Ground state of 5 logarithmic charges on the interval (−1, 3) beside 3 fixed charges

5 classical unit charges move on the interval (−1, 3), with the pair energy −ln|x − x′|. Each also has the energy U(x) = −2 ln|x + 1| − ln|x| − (1/2) ln|x − 3|, from a charge 2 fixed at −1, a charge 1 fixed at 0 and a charge 1/2 fixed at 3. Find the lowest energy E₀, and how many charges lie on each side of 0.

Bounds, including the cost of any other n, are rounded outwards (lower ones down, upper ones up). Gaps come from the printed bounds.

With the order fixed, and the number n of charges left of 0, every term is convex, so the energy lies above its tangent plane and a stationary point is that sector's minimum. Following Stieltjes, let y = Π(x − x_i). The force on x_i from the other mobile charges is y″/(2y′), and must equal U′ = −2/(x + 1) − 1/x − (1/2)/(x − 3). So (x³ − 2x² − 3x)y″ + (7x² − 15x − 6)y′ vanishes at all 5 zeros of y, and is a multiple of y. The leading power fixes the factor as 55x + λ, with λ still free.

Moving 55xy to the left leaves a tridiagonal eigenvalue problem for λ:
1 ↦ −55x
x ↦ −48x² − 15x − 6
x² ↦ −39x³ − 34x² − 18x
x³ ↦ −28x⁴ − 57x³ − 36x²
x⁴ ↦ −15x⁵ − 84x⁴ − 60x³
x⁵ ↦ −115x⁵ − 90x⁴
The leading minors of λ minus this matrix, by the three-term recursion, are
λ
λ² + 15λ − 330
λ³ + 49λ² − 684λ − 11220
λ⁴ + 106λ³ + 705λ² − 71268λ − 176220
λ⁵ + 190λ⁴ + 7929λ³ − 94368λ² − 5013612λ + 4047120
λ⁶ + 305λ⁵ + 28429λ⁴ + 674367λ³ − 16817682λ² − 476306460λ + 703315800

The last has 6 real roots. Each gives a y with a different n, as isolating its zeros in interval arithmetic shows, so every sector is covered. Σx and E use the unrounded zeros.
λ | Σx | zeros | n | E, at least
−147.406 | −2.16 | −0.83, −0.632, −0.415, −0.215, −0.068 | 5 | 20.7330
−99.295 | 1.047 | −0.785, −0.544, −0.295, −0.096, 2.768 | 4 | 6.2402
−58.381 | 3.775 | −0.723, −0.424, −0.147, 2.217, 2.851 | 3 | −3.5301
−24.829 | 6.011 | −0.632, −0.254, 1.603, 2.409, 2.885 | 2 | −9.3679
1.411 | 7.761 | −0.489, 1.009, 1.839, 2.5, 2.902 | 1 | −11.940467
23.501 | 9.233 | 0.532, 1.258, 1.974, 2.557, 2.913 | 0 | −11.7439
Each sector attains its E, so −11.940467 ≤ E₀ ≤ −11.940466, with n = 1. Any other n costs at least 0.19 more. For n = 1, y ≈ x⁵ − 7.761x⁴ + 20.46x³ − 18.70x² − 1.547x + 6.582.

Cluster bounds, for comparison. Averaging over all subsets of m charges, E is 20/(m(m − 1)) times the mean energy of a subset in the weaker field tU, with t = (m − 1)/4. The same equation gives a subset's minimum. The last column is the gap per pair, relative to the unit coupling.
m | t | best positions | minimum | factor | lower bound | gap
2 | 1/4 | 0.851, 2.828 | −1.75576 | 10 | −17.558 | 56%
3 | 1/2 | 0.678, 1.977, 2.875 | −4.27511 | 10/3 | −14.251 | 23%
4 | 3/4 | −0.482, 1.264, 2.27, 2.883 | −7.62201 | 5/3 | −12.704 | 7.6%